Contact wells on a line

(a) A particle on the line has H = −d²/dx² − Σgᵢδ(x − xᵢ) (ħ²/2m = 1), with g = (2, 1/2, −2) at the points 0, 1, 2. Enclose the lowest energy E₀.
(b) As in (a), with g = (2, 3/2, −2).
(c) As in (a), with g = (2, 2, −2).

Bounds are rounded outwards (lower ones down, upper ones up). Gaps and percentages come from the rounded numbers as printed.

(a) At fixed values v on the wells, the least ∫(ψ′² + κ²ψ²) is κv·Mv. A stretch of length L adds coth κL to M's diagonal at both ends and −1/sinh κL between them, and a half-line adds 1. So E₀ ≥ −κ² exactly when κM − diag g ≥ 0, and as no off-diagonal entry is positive it is enough that κ(Mv)ᵢ ≥ gᵢvᵢ for one positive v. Rational e^κ makes M rational.

κ = ln 4 gives (coth, 1/sinh) = (17/15, 8/15) for L = 1. With v = (1, 1, 1),
  (8/5) ln 4 ≥ 2, as (Mv)₁ = 32/15 − 8/15 = 8/5
  (6/5) ln 4 ≥ 1/2, as (Mv)₂ = −8/15 + 34/15 − 8/15 = 6/5
  (8/5) ln 4 ≥ −2, as (Mv)₃ = −8/15 + 32/15 = 8/5
so E₀ ≥ −ln²4 > −1.922.

κ = ln 3 gives (coth, 1/sinh) = (5/4, 3/4) for L = 1. With v = (4, 2, 1),
  (15/2) ln 3 ≥ 8, as (Mv)₁ = 9 − 3/2 = 15/2
  (5/4) ln 3 ≥ 1, as (Mv)₂ = −3 + 5 − 3/4 = 5/4
  (3/4) ln 3 ≥ −2, as (Mv)₃ = −3/2 + 9/4 = 3/4
so E₀ ≥ −ln²3 > −1.207.

κ = ln(11/4) gives (coth, 1/sinh) = (137/105, 88/105) for L = 1. Then v = (5, 2, 0) has Mv = (1034/105, 36/35, −176/105), and κv·Mv = (1034/21 + 72/35) ln(11/4) < 50 + 2 = Σgv². So E₀ ≤ −ln²(11/4) < −1.023.

So −1.207 ≤ E₀ ≤ −1.023, a gap of 17% of |E₀|. Numerically (uncertified) E₀ ≈ −1.0554. On the same scale the lower bounds −1.922 and −1.207 miss it by 82% and 14%, and the upper by 3.1%.

(b) κ = ln 4 gives (coth, 1/sinh) = (17/15, 8/15) for L = 1. With v = (1, 1, 1),
  (8/5) ln 4 ≥ 2, as (Mv)₁ = 32/15 − 8/15 = 8/5
  (6/5) ln 4 ≥ 3/2, as (Mv)₂ = −8/15 + 34/15 − 8/15 = 6/5
  (8/5) ln 4 ≥ −2, as (Mv)₃ = −8/15 + 32/15 = 8/5
so E₀ ≥ −ln²4 > −1.922.

κ = ln(10/3) gives (coth, 1/sinh) = (109/91, 60/91) for L = 1. With v = (4, 3, 1),
  (620/91) ln(10/3) ≥ 8, as (Mv)₁ = 800/91 − 180/91 = 620/91
  (354/91) ln(10/3) ≥ 9/2, as (Mv)₂ = −240/91 + 654/91 − 60/91 = 354/91
  (20/91) ln(10/3) ≥ −2, as (Mv)₃ = −180/91 + 200/91 = 20/91
so E₀ ≥ −ln²(10/3) > −1.450.

κ = ln 3 gives (coth, 1/sinh) = (5/4, 3/4) for L = 1. Then v = (2, 1, 0) has Mv = (15/4, 1, −3/4), and κv·Mv = (15/2 + 1) ln 3 < 8 + 3/2 = Σgv². So E₀ ≤ −ln²3 < −1.206.

So −1.450 ≤ E₀ ≤ −1.206, a gap of 18% of |E₀|. Numerically (uncertified) E₀ ≈ −1.3261. On the same scale the lower bounds −1.922 and −1.450 miss it by 45% and 9.3%, and the upper by 9.1%.

(c) κ = ln 5 gives (coth, 1/sinh) = (13/12, 5/12) for L = 1. With v = (1, 1, 1),
  (5/3) ln 5 ≥ 2, as (Mv)₁ = 25/12 − 5/12 = 5/3
  (4/3) ln 5 ≥ 2, as (Mv)₂ = −5/12 + 13/6 − 5/12 = 4/3
  (5/3) ln 5 ≥ −2, as (Mv)₃ = −5/12 + 25/12 = 5/3
so E₀ ≥ −ln²5 > −2.591.

κ = ln(11/3) gives (coth, 1/sinh) = (65/56, 33/56) for L = 1. With v = (4, 4, 1),
  (44/7) ln(11/3) ≥ 8, as (Mv)₁ = 121/14 − 33/14 = 44/7
  (355/56) ln(11/3) ≥ 8, as (Mv)₂ = −33/14 + 65/7 − 33/56 = 355/56
  −(11/56) ln(11/3) ≥ −2, as (Mv)₃ = −33/14 + 121/56 = −11/56
so E₀ ≥ −ln²(11/3) > −1.689.

κ = ln(7/2) gives (coth, 1/sinh) = (53/45, 28/45) for L = 1. Then v = (5, 5, 1) has Mv = (70/9, 362/45, −14/15), and κv·Mv = (350/9 + 362/9 − 14/15) ln(7/2) < 50 + 50 − 2 = Σgv². So E₀ ≤ −ln²(7/2) < −1.569.

So −1.689 ≤ E₀ ≤ −1.569, a gap of 7.6% of |E₀|. Numerically (uncertified) E₀ ≈ −1.5767. On the same scale the lower bounds −2.591 and −1.689 miss it by 64% and 7.1%, and the upper by 0.49%.